One electron in B₂H₂¹¹⁺, with neighbouring nuclei 1.2 bohr apart

Nuclei of charges 5, 1, 5 and 1 are fixed in order round a rhombus of side 1.2 bohr, starting at a 120° corner. In atomic units and in the continuum, an electron has h = −∇²/2 − Σ Zₖ/rₖ. Bound its lowest level E.

Final and intermediate bounds are rounded outwards (lower ones down, upper ones up), with their coefficients rounded in the safe direction and distances between nuclei down. Gaps come from the printed bounds.

1. The united atom. With kinetic shares 5/12, 1/12, 5/12, 1/12, h is an average of atoms of charge 12, so E ≥ −12²/2 = −72.

2. A ball around each nucleus. For any vector field F, −∇² ≥ div F − F². Take F outward, of size Z(1 − x²) with x = r/a, in disjoint balls of radius a, and zero outside. In a ball that leaves the potential −W, with W ≤ Z²(1 − x²)²/2 + 2Zx/a + Σ Zₖ/(dₖ − ax), summed over the other nuclei at distances dₖ. That sum is convex, so it lies below its chord. The resulting quartic is convex for x ≥ 0.6, and below that x² − x⁴/2 ≥ 0.82x². Outside the balls the attraction is harmonic, so it peaks on a surface, where it's below W. Hence E ≥ −max W.
Nuclei 1 and 3, a = 0.6: the chord runs from 7/1.2 ≤ 5.834 to 7/0.6 ≤ 11.67, so
W ≤ 18.334 + 22.51x − 25x² + 25x⁴/2 ≤ max(18.334 + 22.51²/(4·20.5), 28.344) ≤ 28.35.
Nuclei 2 and 4, a = 0.6: the chord runs from 10/1.2 + 1/2.078 ≤ 8.815 to 10/0.6 + 1/1.478 ≤ 17.35, so
W ≤ 9.315 + 11.87x − x² + x⁴/2 ≤ max(9.315 + 0.6·11.87 − 0.36·0.82, 20.685) ≤ 20.69.
So E ≥ −28.35.

3. A trial state. Put e^(−s) at nucleus 1, with s = 5r. Its kinetic energy is (1/2)·5², and its potential is 5·v(s), with v = 1/s − (1/s + 1)e^(−2s).
Charge 5 at the centre: v = 1.
Charge 7 at distance 1.2: s = 6 and v ≥ 0.16665.
So E ≤ (1/2)·5² − 5·(5 + 7·0.16665) ≤ −18.33.

Result: −28.35 ≤ E ≤ −18.33. Relative to the trial state's total binding, 18.33, the gaps are 293% (united atom) and 54.7% (balls). A Gaussian basis gives −18.66 (uncertified), 9.69 above the lower bound and 0.33 below the upper. The nuclei repel by 45/1.2 + 1/(1.2√3) ≥ 37.98, so the total is at least 9.63, above the −25/2 of separated nuclei.

Second case. Nuclei of charges 5, 1, 5 and 1 are fixed in order round a rhombus of side 1.65 bohr, starting at a 120° corner.

1. The united atom. As in the last case.

2. A ball around each nucleus.
Nuclei 1 and 3, a = 0.825: the chord runs from 7/1.65 ≤ 4.243 to 7/0.825 ≤ 8.485, so
W ≤ 16.743 + 16.37x − 25x² + 25x⁴/2 ≤ max(16.743 + 16.37²/(4·20.5), 20.613) ≤ 20.62.
Nuclei 2 and 4, a = 0.825: the chord runs from 10/1.65 + 1/2.857 ≤ 6.411 to 10/0.825 + 1/2.032 ≤ 12.62, so
W ≤ 6.911 + 8.634x − x² + x⁴/2 ≤ max(6.911 + 0.6·8.634 − 0.36·0.82, 15.045) ≤ 15.05.
So E ≥ −20.62.

3. A trial state. Put e^(−s) at nucleus 1, with s = 5r. Its kinetic energy is (1/2)·5², and its potential is 5·v(s), with v = 1/s − (1/s + 1)e^(−2s).
Charge 5 at the centre: v = 1.
Charge 7 at distance 1.65: s = 8.25 and v ≥ 0.12121.
So E ≤ (1/2)·5² − 5·(5 + 7·0.12121) ≤ −16.74.

Result: −20.62 ≤ E ≤ −16.74. Relative to the trial state's total binding, 16.74, the gaps are 330% (united atom) and 23.2% (balls). The nuclei repel by 45/1.65 + 1/(1.65√3) ≥ 27.62, so the total is at least 7, above the −25/2 of separated nuclei.

Third case. Nuclei of charges 5, 1, 5 and 1 are fixed in order round a rhombus of side 2 bohr, starting at a 120° corner.

1. The united atom. As in the last case.

2. A ball around each nucleus.
Nuclei 1 and 3, a = 1: the chord runs from 7/2 = 3.5 to 7 = 7, so
W ≤ 16 + 13.5x − 25x² + 25x⁴/2 ≤ max(16 + 13.5²/(4·20.5), 17) ≤ 18.23.
Nuclei 2 and 4, a = 1: the chord runs from 10/2 + 1/3.464 ≤ 5.289 to 10 + 1/2.464 ≤ 10.41, so
W ≤ 5.789 + 7.121x − x² + x⁴/2 ≤ max(5.789 + 0.6·7.121 − 0.36·0.82, 12.41) = 12.41.
So E ≥ −18.23.

3. A trial state. Put e^(−s) at nucleus 1, with s = 5r. Its kinetic energy is (1/2)·5², and its potential is 5·v(s), with v = 1/s − (1/s + 1)e^(−2s).
Charge 5 at the centre: v = 1.
Charge 7 at distance 2: s = 10 and v ≥ 0.099999.
So E ≤ (1/2)·5² − 5·(5 + 7·0.099999) ≤ −15.99.

Result: −18.23 ≤ E ≤ −15.99. Relative to the trial state's total binding, 15.99, the gaps are 350% (united atom) and 14.0% (balls). The nuclei repel by 45/2 + 1/(2√3) ≥ 22.78, so the total is at least 4.55, above the −25/2 of separated nuclei.